A particle in a polyiamond of 37 triangles

·· ·· ▲A ▼B ▲C ▼D ▲E ▼F ▲G ▼H ▲I
·· ▲J ▼K ▲L ▼M ▲N ▼O ▲P ▼Q ▲R ▼S
▲T ▼U ▲V ▼W ▲X ▼Y ▲Z ▼a ▲b ▼c ··
·· ▲d ▼e ▲f ▼g ▲h ▼i ·· ▼j ·· ··
·· ·· ·· ·· ·· ▼k ·· ·· ·· ·· ··

These equilateral triangles of side 1 are joined along their common edges. Bound the lowest eigenvalue λ₁ of the continuum −∇² with hard walls. Where is the particle?

Bounds are rounded outwards (lower ones down, upper ones up), and the tabulated levels μ are rounded down. Gaps come from the printed bounds.

The area is 37√3/4, so Faber–Krahn gives λ₁ ≥ 1.134. Along the three lattice directions, chord lengths ℓ are at most (5, 5, 4) in P, Z and a; (5, 4, 4) in C, D, E, L, M, N, O, W, X and Y; (5, 5, 3) in G and Q. Each chord costs at least π²/ℓ², |∇ψ|² is 2/3 of the three squared derivatives' sum, and no triangle, listed or not, has a smaller Σ1/ℓ² than the first, so λ₁ ≥ (2π²/3)(1/25 + 1/25 + 1/16) ≥ 0.9376.

Crouzeix–Raviart functions are linear on each triangle and match only at edge midpoints. Their lowest level μ obeys μu = 16u − 4s, where s sums u over the other edges of an edge's two triangles. By Collatz–Wielandt, the largest s/u for any positive u on the 46 inner edges bounds μ from below:

edge | u | s | s/u ≤
AB | 16 | 28 + 31 = 59 | 3.688
AK | 28 | 16 + 30 + 57 = 103 | 3.679
BC | 31 | 16 + 35 + 61 = 112 | 3.613
CD | 35 | 31 + 61 + 36 = 128 | 3.658
CM | 61 | 31 + 35 + 75 + 84 = 225 | 3.689
DE | 36 | 35 + 34 + 62 = 131 | 3.639
EF | 34 | 36 + 62 + 26 = 124 | 3.648
EO | 62 | 36 + 34 + 84 + 74 = 228 | 3.678
FG | 26 | 34 + 21 + 40 = 95 | 3.654
GH | 21 | 26 + 40 + 8 = 74 | 3.524
GQ | 40 | 26 + 21 + 60 + 39 = 146 | 3.650
HI | 8 | 21 + 8 = 29 | 3.625
IS | 8 | 8 + 19 = 27 | 3.375
JK | 30 | 28 + 24 + 57 = 109 | 3.634
JU | 24 | 30 + 18 + 40 = 88 | 3.667
KL | 57 | 28 + 30 + 75 + 74 = 207 | 3.632
LM | 75 | 61 + 57 + 74 + 84 = 276 | 3.680
LW | 74 | 57 + 75 + 63 + 78 = 273 | 3.690
MN | 84 | 61 + 75 + 84 + 90 = 310 | 3.691
NO | 84 | 62 + 84 + 90 + 74 = 310 | 3.691
NY | 90 | 84 + 84 + 85 + 78 = 331 | 3.678
OP | 74 | 62 + 84 + 60 + 67 = 273 | 3.690
PQ | 60 | 40 + 74 + 67 + 39 = 220 | 3.667
Pa | 67 | 74 + 60 + 65 + 48 = 247 | 3.687
QR | 39 | 40 + 60 + 19 + 23 = 142 | 3.642
RS | 19 | 8 + 39 + 23 = 70 | 3.685
Rc | 23 | 39 + 19 + 25 = 83 | 3.609
TU | 18 | 24 + 40 = 64 | 3.556
UV | 40 | 24 + 18 + 63 + 40 = 145 | 3.625
VW | 63 | 74 + 40 + 40 + 78 = 232 | 3.683
Ve | 40 | 40 + 63 + 18 + 26 = 147 | 3.675
WX | 78 | 74 + 63 + 85 + 65 = 287 | 3.680
XY | 85 | 90 + 78 + 65 + 78 = 311 | 3.659
Xg | 65 | 78 + 85 + 36 + 41 = 240 | 3.693
YZ | 78 | 90 + 85 + 65 + 47 = 287 | 3.680
Za | 65 | 67 + 78 + 47 + 48 = 240 | 3.693
Zi | 47 | 78 + 65 + 29 = 172 | 3.660
ab | 48 | 67 + 65 + 25 + 20 = 177 | 3.688
bc | 25 | 23 + 48 + 20 = 91 | 3.640
bj | 20 | 48 + 25 = 73 | 3.650
de | 18 | 40 + 26 = 66 | 3.667
ef | 26 | 40 + 18 + 36 = 94 | 3.616
fg | 36 | 65 + 26 + 41 = 132 | 3.667
gh | 41 | 65 + 36 + 29 + 19 = 149 | 3.635
hi | 29 | 47 + 41 + 19 = 107 | 3.690
hk | 19 | 41 + 29 = 70 | 3.685

So μ ≥ 16 − 4×48/13 = 16/13, from Xg and Za. Liu's bound 1/λ₁ ≤ 1/μ + (0.1893h)² allows for what such functions miss on triangles of side h. With h = 1 it gives λ₁ ≥ 1.178. From above, take a continuous piecewise linear ψ with these values on the lattice with h = 1/2, where dots lie on the wall:

             ·   ·   ·   ·   ·   ·   ·   ·   ·
           ·   4   7   8   8   7   6   4   2   ·
         ·   6  11  14  15  14  12   9   5   2   ·
       ·   6  12  17  19  19  16  12   8   4   ·
     ·   5  11  16  20  20  18  14   9   5   ·
   ·   2   7  13  17  18  16  12   7   4   ·
 ·   ·   ·   7  11  13  13   8   ·   2   ·
       ·   2   5   7   7   6   ·   ·   ·
     ·   ·   ·   ·   ·   2   ·       ·
                       ·   ·
                         ·

With Σψ² = 6868 and Σψψ′ = 18747 over neighbouring pairs, λ₁ ≤ 32(20604 − 18747)/(20604 + 18747) ≤ 1.511. On finer meshes, the same two methods give:

h | edges | μ | lower | upper | gap/upper | time
1/2 | 203 | 1.381 | 1.364 | 1.500 | 9.1% | 10 ms
1/4 | 850 | 1.4099 | 1.405 | 1.453 | 3.3% | 20 ms
1/8 | 3476 | 1.421 | 1.419 | 1.438 | 1.3% | 50 ms
1/16 | 14056 | 1.42549 | 1.4252 | 1.4322 | 0.49% | 0.7 s (also bounding λ₂ to λ₅)

Given λ₂ ≥ 2.75 from the last mesh, Lehmann–Goerisch with 2125 quartic functions narrows this to 1.428614 ≤ λ₁ ≤ 1.428646.

From the largest down, the probabilities in the best trial state, and in brackets those of the Crouzeix–Raviart eigenvector at h = 1 (both uncertified), are N 10.6% (9.8%), Y 9.6% (9.4%), M 8.0% (7.2%), O 7.6% (7.2%), X 7.6% (7.6%), W 6.8% (6.7%), L 6.7% (6.2%), P 5.9% (5.9%), Z 4.8% (5.5%), a 4.0% (4.9%), E 3.0% (2.7%), C 2.9% (2.5%) and the other 25 together 22.5% (24.4%).